Four estimates tested against bounds for atoms coupled to cavities on two tetrahedra that share a corner

The bonds ⟨ij⟩ are 1–2, 1–3, 1–4, 2–3, 2–4, 3–4, 4–5, 4–6, 4–7, 5–6, 5–7, 6–7. N bosonic excitations hop by −Σ t(bᵢ†bⱼ + bⱼ†bᵢ). On sites 1, 2, 3, 5, 6 and 7 a two-level atom holds at most one, at energy δ, and elsewhere a cavity holds any number, at energy 0. On which side of the lowest eigenvalue E₀ do the usual estimates from three moments of a state φ fall?
  (a) N = 3; t = 1; δ = −3; φ is built from a configuration of lowest energy
  (b) N = 3; t = 1; δ = −6; φ is built from a configuration of lowest energy

Bounds are rounded outwards (lower ones down, upper ones up), while estimates and Ritz values are rounded to the nearest. Percentages come from the rounded numbers as printed.

(a) Use the symmetric wavefunction ψ of the N positions, labelled by the sites' occupations. A hop from a site with n bosons then carries a factor n. No off-diagonal element is positive, so by Perron–Frobenius some ground state is nonnegative and has every symmetry. Up to the site permutations (1 5 2 6 3 7) and (1 2), the amplitudes (with their weights) are ψ₁ on 1110000 (12), ψ₂ on 1101000 (36), ψ₃ on 1100100 (108), ψ₄ on 1002000 (18), ψ₅ on 1001100 (54), ψ₆ on 0003000 (1). The weight w counts the configurations that share an amplitude, times N!/Π nᵢ!. H is symmetric for the squared norm Σ wψ², and ⟨H⟩ = Σ wψ(Hψ)/Σ wψ². On the amplitudes, H acts as
  (Hψ)₁ = −9ψ₁ − 3ψ₂
  (Hψ)₂ = −ψ₁ − 8ψ₂ − 3ψ₃ − 2ψ₄
  (Hψ)₃ = −ψ₂ − 13ψ₃ − 2ψ₅
  (Hψ)₄ = −4ψ₂ − 5ψ₄ − 6ψ₅ − ψ₆
  (Hψ)₅ = −4ψ₃ − 2ψ₄ − 10ψ₅
  (Hψ)₆ = −18ψ₄

φ = (1, 0, 0, 0, 0, 0) has Hφ = (−9, −1, 0, 0, 0, 0) and H²φ = (84, 17, 1, 4, 0, 0). Its means of H, H² and H³ are −108/12, 1008/12, −9684/12, so its energy is η = −9, with variance σ² = 3 and third central moment κ = 3. In the span of φ and Hφ, the Ritz values are η + y ± √(y² + σ²) with y = κ/(2σ²), here −17/2 ± √(1/4 + 3) ≈ −10.303, −6.697, and φ's squared overlap with the lower state is p = [1 + y/√(y² + σ²)]/2 ≈ 0.639.

For any positive ψ, the lowest level is a weighted average of the entry-by-entry ratios Hψ/ψ, as the overlap of ψ with that nonnegative ground state shows. So the least ratio is a lower bound (Barta), while ⟨H⟩ is an upper bound. ψ = (13, 29, 43, 40, 44, 46) gives Hψ = (−204, −454, −676, −626, −692, −720), with ratios of about −15.69, −15.66, −15.72, −15.65, −15.73, −15.65. The least gives E₀ ≥ −173/11 ≥ −15.7273, and ⟨H⟩ = (−31824 − 473976 − 3139344 − 450720 − 1644192 − 33120)/(2028 + 30276 + 199692 + 28800 + 104544 + 2116) ≤ −15.7112.

Hence −15.7273 ≤ E₀ ≤ −15.7112, a gap of 0.24% of the trial energy's depth below the best unsymmetrized configuration (at −9). Numerically (uncertified) E₀ ≈ −15.7113, so the lower bound has over 99% of the slack.

Set against that enclosure, the estimates from φ (with the Ritz values and p unrounded) are
  Weinstein, η − σ: −10.732, above E₀
  Temple, η − σ²/(β − η) with the upper Ritz value for β: −10.303, above E₀
  Davidson, which multiplies the lower Ritz value's gain on η by 2 − p: −10.774, above E₀
  connected moments, η − σ⁴/κ: −12.000, above E₀
Temple's formula has returned the lower Ritz value, an upper bound: it needs a β that is at most the second level. Weinstein's interval η ± σ always holds some level, but here not the lowest.

(b) Now
  (Hψ)₁ = −18ψ₁ − 3ψ₂
  (Hψ)₂ = −ψ₁ − 14ψ₂ − 3ψ₃ − 2ψ₄
  (Hψ)₃ = −ψ₂ − 22ψ₃ − 2ψ₅
  (Hψ)₄ = −4ψ₂ − 8ψ₄ − 6ψ₅ − ψ₆
  (Hψ)₅ = −4ψ₃ − 2ψ₄ − 16ψ₅
  (Hψ)₆ = −18ψ₄

φ = (1, 0, 0, 0, 0, 0) has Hφ = (−18, −1, 0, 0, 0, 0) and H²φ = (327, 32, 1, 4, 0, 0). Its means of H, H² and H³ are −216/12, 3924/12, −71784/12, so η = −18, with σ² = 3 and κ = 12. The Ritz values are −16 ± √(4 + 3) ≈ −18.646, −13.354, and p ≈ 0.878.

ψ = (13, 23, 55, 20, 34, 16) gives Hψ = (−303, −540, −1301, −472, −804, −360), with ratios of about −23.31, −23.48, −23.65, −23.6, −23.65, −22.5. The least gives E₀ ≥ −1301/55 ≥ −23.6546, and ⟨H⟩ = (−47268 − 447120 − 7727940 − 169920 − 1476144 − 5760)/(2028 + 19044 + 326700 + 7200 + 62424 + 256) ≤ −23.6420.

Hence −23.6546 ≤ E₀ ≤ −23.6420, a gap of 0.22% of the trial energy's depth below the best unsymmetrized configuration (at −18). Numerically E₀ ≈ −23.6424, so the lower bound has 97% of the slack.

Set against that enclosure, the estimates from φ (with the Ritz values and p unrounded) are
  Weinstein: −19.732, above E₀
  Temple: −18.646, above E₀
  Davidson: −18.725, above E₀
  connected moments: −18.750, above E₀